Cutting a 12-site piece of the triangular lattice into fragments: lower bounds in the Hubbard model

The sites, with one orbital each, lie on a triangular grid:

   1
 2   3   4   5
       6   7   8   9
            10  11
              12

The 20 nearest-neighbour bonds are 1–2–3–4–5, 6–7–8–9, 10–11–12, 1–3, 3–6, 4–6, 4–7, 5–7, 5–8, 7–10, 8–10, 8–11, 9–11 and 10–12. The Hamiltonian is H = −t Σ hᵢⱼ + Σ εᵢnᵢ + U Σ nᵢ↑nᵢ↓, where hᵢⱼ = Σσ (c†ᵢσ cⱼσ + h.c.) hops along a bond. Here t = 1 and U = 4, so energies are in units of t. The site energy εᵢ is 3 on site 7, and 0 elsewhere.

We bound E₀, the lowest energy of this finite lattice model with 13 electrons, using interacting pieces of at most six sites.

Bounds are rounded outwards (lower ones down, upper ones up, after a tiny safety margin that can shift even round values), unless marked “about”. Gaps and percentages come from the printed numbers.

From above, the best determinant found gives −2.088 and a Lanczos vector of spin 1/2 over 731,808 determinants gives E₀ ≤ −3.474, with a hopping energy of −14.6. For a lower bound, put xᵢ = nᵢ − 1 and qᵢ = xᵢ²/2. Since Σxᵢ = 1, the on-site terms equal 4Σqᵢ + 3x₇ + 5, and any multiple μ(Σxᵢ − 1) can be subtracted. If H is cut into pieces, E₀ is at least the sum of their lowest eigenvalues, each taken over all electron numbers N and spins S (Anderson's bound).

Start with the bonds. Each term is shared equally among those of the 20 pieces that contain it. Here μ = 3, which leaves a constant of 8. Like pieces share a row.

piece | how many | N, S | energy ≥
−h₁₂ + 2(q₁ + q₂) − (3/2)(x₁ + x₂) | 1 | 3, 1/2 | −1.501
−h₁₃ + 2q₁ + q₃ − (3/2)x₁ − (3/4)x₃ | 5 | 2, 0 | −1.450
−h₃₄ + q₃ + q₄ − (3/4)(x₃ + x₄) | 2 | 2, 0 | −1.562
−h₃₆ + q₃ + (4/3)q₆ − (3/4)x₃ − x₆ | 3 | 2, 0 | −1.509
−h₄₇ + q₄ + 0.8q₇ − 0.75x₄ | 2 | 2, 0 | −1.688
−h₅₇ + (4/3)q₅ + 0.8q₇ − x₅ | 2 | 2, 0 | −1.680
−h₅₈ + (4/3)q₅ + 0.8q₈ − x₅ − 0.6x₈ | 1 | 2, 0 | −1.560
−h₇₈ + 0.8(q₇ + q₈) − 0.6x₈ | 1 | 2, 0 | −1.699
−h₈₉ + 0.8q₈ + 2q₉ − 0.6x₈ − 1.5x₉ | 1 | 2, 0 | −1.517
−h₈,₁₀ + 0.8q₈ + q₁₀ − 0.6x₈ − 0.75x₁₀ | 2 | 2, 0 | −1.604

So E₀ ≥ 8 − 1.501 − 5×1.450 − 2×1.562 − 3×1.509 − 2×1.688 − 2×1.680 − 1.560 − 1.699 − 1.517 − 2×1.604 = −23.122. The pieces' ground states disagree: ⟨q₁⟩ is 0.179 in {1, 3} but 0.250 in {1, 2} (the symmetry-averaged trial state has 0.109). Moving a little of a term to the piece where it contributes the higher energy raises the sum.

The next table tunes the shares, then adds a free-electron piece that spans the whole graph (its minimum is −Σ|one-electron levels|), and then lets overlapping pieces trade terms Sᵢ·Sⱼ, xᵢxⱼ and longer hops that cancel in the sum. Each entry has its own tuned μ. A piece that lies inside a larger one is dropped.

pieces | how many | sites in each | equal | tuned | free piece | trades | gap/hopping energy | seconds
bonds | 20 | 2 | −23.10 | −22.33 | −8.65 | −8.65 | 35% | 2.6
stars (a site and its neighbours) | 6 | 5–6 | −5.54 | −4.50 | −4.50 | −4.23 | 5.2% | 16
connected triples | 36 | 3 | −12.92 | −7.07 | −6.03 | −5.92 | 17% | 12
triangles | 9 | 3 | −8.43 | −7.25 | −6.05 | −6.04 | 18% | 1.8
connected sets of four | 62 | 4 | −11.94 | −5.14 | −5.09 | −4.85 | 9.4% | 130
fused triangles (joined in pairs where they share a bond) | 8 | 3–4 | −6.79 | −5.33 | −5.16 | −5.00 | 10% | 2.5

For the stars, the three steps remove 50%, 0% and 13% of the equal shares' gap. Without the free piece, the tuned bonds do worse than simply dropping U, which gives about −15.40.

Here is a whole certificate on the stars, with the shares from the column “tuned” rounded. Here μ = 1.18, which leaves a constant of 6.18. A piece's slack is its mean in the trial state less its bound.

piece | copies | N, S | energy ≥ | slack
−(h₁₂ + h₁₃ + h₂₃) − 0.28h₃₄ − 0.26h₃₆ + 0.02h₄₆ + 4(q₁ + q₂) + 3.02q₃ + 0.09(q₄ + q₆) − 1.18(x₁ + x₂) − 0.79x₃ + 0.04x₄ + 0.03x₆ | 1 | 5, 1/2 | −1.691 | 0.078
−0.72h₃₄ − 0.74h₃₆ − 0.18h₄₅ − 0.94h₄₆ − 0.3h₄₇ − 0.03h₅₇ − 0.43h₆₇ + 0.98q₃ + 2.15q₄ + 0.11q₅ + 3.06q₆ + 0.29q₇ − 0.39x₃ − 0.72x₄ + 0.05x₅ − 0.99x₆ + 0.15x₇ | 1 | 5, 1/2 | −1.862 | 0.279
−0.82h₄₅ − 0.08h₄₆ − 0.7h₄₇ − 0.94h₅₇ − 0.95(h₅₈ + h₇₈) − 0.57h₆₇ − 0.93h₇,₁₀ − 0.4h₈,₁₀ + 1.76q₄ + 3.83q₅ + 0.85q₆ + 3.6q₇ + 2.14q₈ + 1.91q₁₀ − 0.5x₄ − 1.21x₅ − 0.22x₆ + 1.67x₇ − 0.58x₈ − 0.42x₁₀ | 1 | 7, 1/2 | −3.687 | 0.455
−0.03h₅₇ − 0.05(h₅₈ + h₇₈) − 0.07h₇,₁₀ − 0.14h₈₉ − 0.12h₈,₁₀ − 0.13(h₈,₁₁ + h₉,₁₁) − 0.06h₁₀,₁₁ + 0.06q₅ + 0.11q₇ + 0.43q₈ + 0.55q₉ + 0.29q₁₀ + 0.24q₁₁ − 0.02x₅ − 0.18x₈ − 0.19x₉ − 0.1x₁₀ − 0.09x₁₁ | 1 | 6, 0 | −0.412 | 0.055
−0.01h₁₀,₁₂ + 0.02(q₁₀ + q₁₂) + 0.01q₁₁ − 0.01(x₁₀ + x₁₂) | 1 | 3, 1/2 | −0.013 | 0.010
−0.86h₈₉ − 0.48h₈,₁₀ − 0.87(h₈,₁₁ + h₉,₁₁) − 0.94h₁₀,₁₁ − 0.99h₁₀,₁₂ − h₁₁,₁₂ + 1.43q₈ + 3.45q₉ + 1.78q₁₀ + 3.75q₁₁ + 3.98q₁₂ − 0.42x₈ − 0.99x₉ − 0.65x₁₀ − 1.09x₁₁ − 1.17x₁₂ | 1 | 6, 0 | −3.037 | 0.170

So E₀ ≥ 6.18 − 1.691 − 1.862 − 3.687 − 0.412 − 0.013 − 3.037 = −4.522. The slacks add up to 1.047, which is this certificate's gap up to rounding, and 43% of that lies in the piece on {4, 5, 6, 7, 8, 10}. The best entry in the table of all the cuts gives −4.23 ≤ E₀ ≤ −3.474.